Certified correlations of the spin-½ compass J₁–J₂ chain

Each site n ∈ ℤ has a spin Sₙ of length ½ (ħ = 1), and

H = Σₙ [SˣₙSˣₙ₊₁ + 1.5 SᶻₙSᶻₙ₊₂].

Bound the mean of O = SʸₙSʸₙ₊₁, averaged over n, in every ground state, and then other correlations.

Bounds are rounded outwards (lower ones down, upper ones up). Widths come from the printed bounds.

The spectrum of O runs from −0.25 to 0.25. A matrix-product state of bond dimension χ = 32 has energy at most U = −0.3971 per site. A ground state of H is a trial state for H + tΣₙO, so if that operator's energy is at least L(t), then t⟨O⟩ ≥ L(t) − U.

For t = 0.5, that operator is the sum of the translates of

K = 0.3 Sˣ₁Sˣ₂ + 0.2 Sˣ₂Sˣ₃ + 0.2 Sˣ₃Sˣ₄ + 0.3 Sˣ₄Sˣ₅ + 0.4 Sᶻ₁Sᶻ₃ + 0.7 Sᶻ₂Sᶻ₄ + 0.4 Sᶻ₃Sᶻ₅ + 0.15 Sʸ₁Sʸ₂ + 0.1 Sʸ₂Sʸ₃ + 0.1 Sʸ₃Sʸ₄ + 0.15 Sʸ₄Sʸ₅.

The sectors of K begin at −0.4263 for even parity under Π(−1)^(s − m) and −0.4263 for odd. So ⟨O⟩ ≥ (−0.427 + 0.3971)/0.5 ≥ −0.060.

For t = −0.5, take

K = 0.3 Sˣ₁Sˣ₂ + 0.2 Sˣ₂Sˣ₃ + 0.2 Sˣ₃Sˣ₄ + 0.3 Sˣ₄Sˣ₅ + 0.4 Sᶻ₁Sᶻ₃ + 0.7 Sᶻ₂Sᶻ₄ + 0.4 Sᶻ₃Sᶻ₅ − 0.15 Sʸ₁Sʸ₂ − 0.1 Sʸ₂Sʸ₃ − 0.1 Sʸ₃Sʸ₄ − 0.15 Sʸ₄Sʸ₅.

The sectors of K begin at −0.4263 for even parity and −0.4263 for odd. So ⟨O⟩ ≤ (−0.427 + 0.3971)/(−0.5) ≤ 0.060.

Averaged over translations, any state's density matrix on S₁…S₇ has equal marginals on its first and last six spins. Minimizing the energy over all such matrices, at round values of t picked with hindsight from the optimization below, gives:

t | L(t) | ⟨O⟩
−0.5 | −0.410 | ≤ 0.026
−0.2 | −0.4021 | ≤ 0.025
−0.1 | −0.4010 | ≤ 0.039
0.1 | −0.4010 | ≥ −0.039
0.2 | −0.4021 | ≥ −0.025
0.5 | −0.410 | ≥ −0.026

With t optimized for each side, and shown rounded, the interval closes as follows. Each row rests on separate certificates, which are not printed. Widths are fractions of the operator's spectral range.

cluster | L(0) | best t (lower, upper) | ⟨O⟩ | width | time
S₁S₂S₃ | −0.451 | 0.97, −0.97 | −0.119 to 0.119 | 48% | 0.05 s
S₁…S₄ | −0.451 | 0.97, −0.97 | −0.119 to 0.119 | 48% | 0.05 s
S₁…S₅ | −0.4042 | 0.41, −0.41 | −0.035 to 0.035 | 14% | 0.08 s
S₁…S₆ | −0.4023 | 0.37, −0.37 | −0.028 to 0.028 | 11% | 0.2 s
S₁…S₇ | −0.4007 | 0.31, −0.31 | −0.023 to 0.023 | 9.2% | 1 s

Without any U, S₁…S₇ allows −0.25 to 0.25; with U = −0.37499 (χ = 1), −0.063 to 0.063.

The same method bounds other means. The last two columns, from the density matrix that gives L(0) and from the trial state, are uncertified.

operator | spectral range | proved on S₁…S₇ | width | at L(0) | trial state
SˣₙSˣₙ₊₁ | 0.5 | −0.096 to −0.036 | 12% | −0.064 | −0.047
SᶻₙSᶻₙ₊₂ | 0.5 | −0.241 to −0.201 | 8.0% | −0.225 | −0.233
SᶻₙSᶻₙ₊₁ | 0.5 | −0.008 to 0.008 | 3.2% | 0.000 | 0.000
SʸₙSʸₙ₊₁ | 0.5 | −0.023 to 0.023 | 9.2% | 0.000 | 0.000
SˣₙSˣₙ₊₂ | 0.5 | 0.007 to 0.098 | 18% | 0.052 | 0.021
SʸₙSʸₙ₊₂ | 0.5 | −0.002 to 0.068 | 14% | 0.034 | 0.012
SˣₙSˣₙ₊₃ | 0.5 | −0.068 to 0.005 | 15% | −0.029 | −0.007
SˣₙSˣₙ₊₄ | 0.5 | −0.024 to 0.069 | 19% | 0.022 | 0.003
SᶻₙSᶻₙ₊₄ | 0.5 | 0.192 to 0.241 | 9.8% | 0.222 | 0.232

The signs of ⟨SᶻₙSᶻₙ₊₁⟩, ⟨SʸₙSʸₙ₊₁⟩, ⟨SʸₙSʸₙ₊₂⟩, ⟨SˣₙSˣₙ₊₃⟩ and ⟨SˣₙSˣₙ₊₄⟩ stay open.